Bounds without integrals for an oscillator with a non-polynomial term on the line

(a) A particle on the line has H = −d²/dx² + V with V = x² − 4/(1 + x²) + 2/(1 + x²)² (ħ²/2m = 1). E₀ is its lowest energy. Enclose E₀ between the extremes of local energies.
(b) As in (a), with V = x² − 4/(1 + x²) + 6/(1 + x²)².
(c) As in (a), with V = x² − 4/(1 + x²) + 16/(1 + x²)².

Bounds are rounded outwards (lower ones down, upper ones up). Gaps and percentages come from the rounded numbers as printed.

(a) The ground state has no node, so work among even states. Put y = 1/(1 + x²) ∈ (0, 1], so that y′ = −2xy², x² = 1/y − 1 and V = 1/y − 1 − 4y + 2y².

The positive function φ = exp(−∫W dx) has the local energy U = Hφ/φ = V + W′ − W². Barta's inequality gives E₀ ≥ inf U. If φ has finite energy, its energy is an average of U, so E₀ ≤ sup U too.

With W = x(a + by), U = (1 − a²)/y + a² − 2ab + a − 1 + (2ab − b² − b − 4)y + (b² + 2b + 2)y², and inf U is largest near a = 1.00 and b = 0.190. For W = x(1 + y/4),
  W′ = 1 − y/4 + y²/2 and W² = 1/y − 1/2 − 7y/16 − y²/16
  U = 1/2 − 61y/16 + 41y²/16
  U + 23/25 = 71/50 − 61y/16 + 41y²/16 = (41/16)(y − 61/82)² + 127/65600 ≥ 0
so E₀ ≥ −23/25 = −0.92.

The same form can make sup U small instead. For W = x(5/4 − y/40),
  W′ = 5/4 + y/40 − y²/20 and W² = 25/(16y) − 13/8 + 101y/1600 − y²/1600
  U = −9/(16y) + 15/8 − 6461y/1600 + 3121y²/1600
  y(−31/40 − U) = 9/16 − 53y/20 + 6461y²/1600 − 3121y³/1600 = (1 − y)[(27889/14400)(y − 90/167)² + y²/72] ≥ 0
so E₀ ≤ −31/40 = −0.775. Here W → ∞ as x → ∞, so φ decays.

With W = x(a + by + ky²), U = (1 − a²)/y + a² − 2ab + a − 1 + (2ab − 2ak − b² − b − 4)y + (2ak + b² − 2bk + 2b − 3k + 2)y² + (2bk − k² + 4k)y³ + k²y⁴, and inf U is largest near a = 1.00, b = 0.565 and k = −0.387. For W = x(1 + 14y/25 − 19y²/50),
  W′ = 1 − 14y/25 + 113y²/50 − 38y³/25 and W² = 1/y + 3/25 − 979y/625 + 13y²/625 + 57y³/100 − 361y⁴/2500
  U = −3/25 − 1871y/625 + 5299y²/1250 − 209y³/100 + 361y⁴/2500
  U + 33/40 = (y − 5/8)²[(1 − y)(17651/10000 − 361y/2500) + 4931/160000] + (1421/409600 − 897y/320000) ≥ 0
so E₀ ≥ −33/40 = −0.825.

So −0.825 ≤ E₀ ≤ −0.775, a gap of 4.2% of the zero-point energy (1.19). Numerically (uncertified) E₀ ≈ −0.8074. On the same scale the lower bounds −0.920 and −0.825 miss it by 9.5% and 1.5%, and the upper by 2.7%.

(b) Put y = 1/(1 + x²) ∈ (0, 1], so that y′ = −2xy², x² = 1/y − 1 and V = 1/y − 1 − 4y + 6y².

With W = x(a + by²), U = (1 − a²)/y + a² + a − 1 − (2ab + 4)y + (2ab − 3b + 6)y² + (4b − b²)y³ + b²y⁴, and inf U is largest near a = 0.844 and b = −1.41. For W = x(22/25 − 36y²/25),
  W′ = 22/25 + 108y²/25 − 144y³/25 and W² = 484/(625y) − 484/625 − 1584y/625 + 1584y²/625 + 1296y³/625 − 1296y⁴/625
  U = 141/(625y) + 409/625 − 916y/625 + 4866y²/625 − 4896y³/625 + 1296y⁴/625
  y(U − 71/50) = 141/625 − 957y/1250 − 916y²/625 + 4866y³/625 − 4896y⁴/625 + 1296y⁵/625 = (y − 3/8)²[(1 − y)[y(2628/625 − 1296y/625) + 3549/2500] + 241/10000] + (1/16)(y − 3/5)² + 51/640000 + 81y/160000 ≥ 0
so E₀ ≥ 71/50 = 1.42.

The same form can make sup U small instead. For W = x(1 − 3y²/2),
  W′ = 1 + 9y²/2 − 6y³ and W² = 1/y − 1 − 3y + 3y² + 9y³/4 − 9y⁴/4
  U = 1 − y + 15y²/2 − 33y³/4 + 9y⁴/4
  69/40 − U = 29/40 + y − 15y²/2 + 33y³/4 − 9y⁴/4 = (y − 3/4)²[y(39/8 − 9y/4) + 53/64] + (1/4)(y − 1)² + 47/5120 ≥ 0
so E₀ ≤ 69/40 = 1.725. Here W → ∞ as x → ∞, so φ decays.

With W = x(a + by + ky²), U = (1 − a²)/y + a² − 2ab + a − 1 + (2ab − 2ak − b² − b − 4)y + (2ak + b² − 2bk + 2b − 3k + 6)y² + (2bk − k² + 4k)y³ + k²y⁴, and inf U is largest near a = 1.00, b = −0.500 and k = −1.00. For W = x(1 − y/2 − y²),
  W′ = 1 + y/2 + 2y² − 4y³ and W² = 1/y − 2 − 3y/4 + 11y²/4 − y⁴
  U = 2 − 11y/4 + 21y²/4 − 4y³ + y⁴
  U − 3/2 = 1/2 − 11y/4 + 21y²/4 − 4y³ + y⁴ = (1 − y)(y − 1/2)²(2 − y) ≥ 0
so E₀ ≥ 3/2 = 1.5.

So 1.500 ≤ E₀ ≤ 1.725, a gap of 20% of the zero-point energy (1.10). Numerically (uncertified) E₀ ≈ 1.5184. On the same scale the lower bounds 1.420 and 1.500 miss it by 8.9% and 1.7%, and the upper by 19%.

(c) Put y = 1/(1 + x²) ∈ (0, 1], so that y′ = −2xy², x² = 1/y − 1 and V = 1/y − 1 − 4y + 16y².

With W = x(a + by²), U = (1 − a²)/y + a² + a − 1 − (2ab + 4)y + (2ab − 3b + 16)y² + (4b − b²)y³ + b²y⁴, and inf U is largest near a = 0.693 and b = −6.38. For W = x(7/10 − 63y²/10),
  W′ = 7/10 + 189y²/10 − 126y³/5 and W² = 49/(100y) − 49/100 − 441y/50 + 441y²/50 + 3969y³/100 − 3969y⁴/100
  U = 51/(100y) + 19/100 + 241y/50 + 652y²/25 − 6489y³/100 + 3969y⁴/100
  y(U − 21/5) = 51/100 − 401y/100 + 241y²/50 + 652y³/25 − 6489y⁴/100 + 3969y⁵/100 = (y − 1/4)²[(y − 3/4)²(1449/100 + 3969y/100) + 3/400 + 389y/800] + 3/25600 + 9y/5120 + y²/64 ≥ 0
so E₀ ≥ 21/5 = 4.2.

The same form can make sup U small instead. For W = x(1 − 8y²),
  W′ = 1 + 24y² − 32y³ and W² = 1/y − 1 − 16y + 16y² + 64y³ − 64y⁴
  U = 1 + 12y + 24y² − 96y³ + 64y⁴
  21/4 − U = 17/4 − 12y − 24y² + 96y³ − 64y⁴ = (y − 5/12)²[(1 − y)(64/3 + 64y) + 47/72] + (49/72)(y − 67/84)² ≥ 0
so E₀ ≤ 21/4 = 5.25. Here W → ∞ as x → ∞, so φ decays.

With W = x(a + by + ky²), U = (1 − a²)/y + a² − 2ab + a − 1 + (2ab − 2ak − b² − b − 4)y + (2ak + b² − 2bk + 2b − 3k + 16)y² + (2bk − k² + 4k)y³ + k²y⁴, and inf U is largest near a = 0.956, b = −1.40 and k = −4.36. For W = x(15/16 − 11y/8 − 69y²/16),
  W′ = 15/16 + 11y/8 + 163y²/16 − 69y³/4 and W² = 225/(256y) − 885/256 − 463y/128 + 2311y²/128 + 1725y³/256 − 4761y⁴/256
  U = 31/(256y) + 869/256 + 127y/128 + 1041y²/128 − 6141y³/256 + 4761y⁴/256
  y(U − 8841/2048) = 31/256 − 1889y/2048 + 127y²/128 + 1041y³/128 − 6141y⁴/256 + 4761y⁵/256 = (y − 1/4)²[(y − 11/20)²(6103/1280 + 4761y/256) + (y − 3/8)² + (7787/512000 − 271y/51200)] + (1/8)(y − 2/5)² + 991/819200 + 33y/327680 ≥ 0
so E₀ ≥ 8841/2048 > 4.31.

The same form can make sup U small instead. For W = x(1 − y − 15y²/2),
  W′ = 1 + y + 41y²/2 − 30y³ and W² = 1/y − 3 − 12y + 29y² + 165y³/4 − 225y⁴/4
  U = 3 + 9y + 15y²/2 − 285y³/4 + 225y⁴/4
  99/20 − U = 39/20 − 9y − 15y²/2 + 285y³/4 − 225y⁴/4 = (y − 3/10)²[(1 − y)(75/4 + 225y/4) + 15/23] + (243/368)(y − 5/9)² ≥ 0
so E₀ ≤ 99/20 = 4.95. Here W → ∞ as x → ∞, so φ decays.

So 4.31 ≤ E₀ ≤ 4.95, a gap of 32% of the zero-point energy (2.01). Numerically (uncertified) E₀ ≈ 4.421. On the same scale the lower bounds 4.20 and 4.31 miss it by 11% and 5.5%, and the upper bounds 5.25 and 4.95 by 41% and 26%.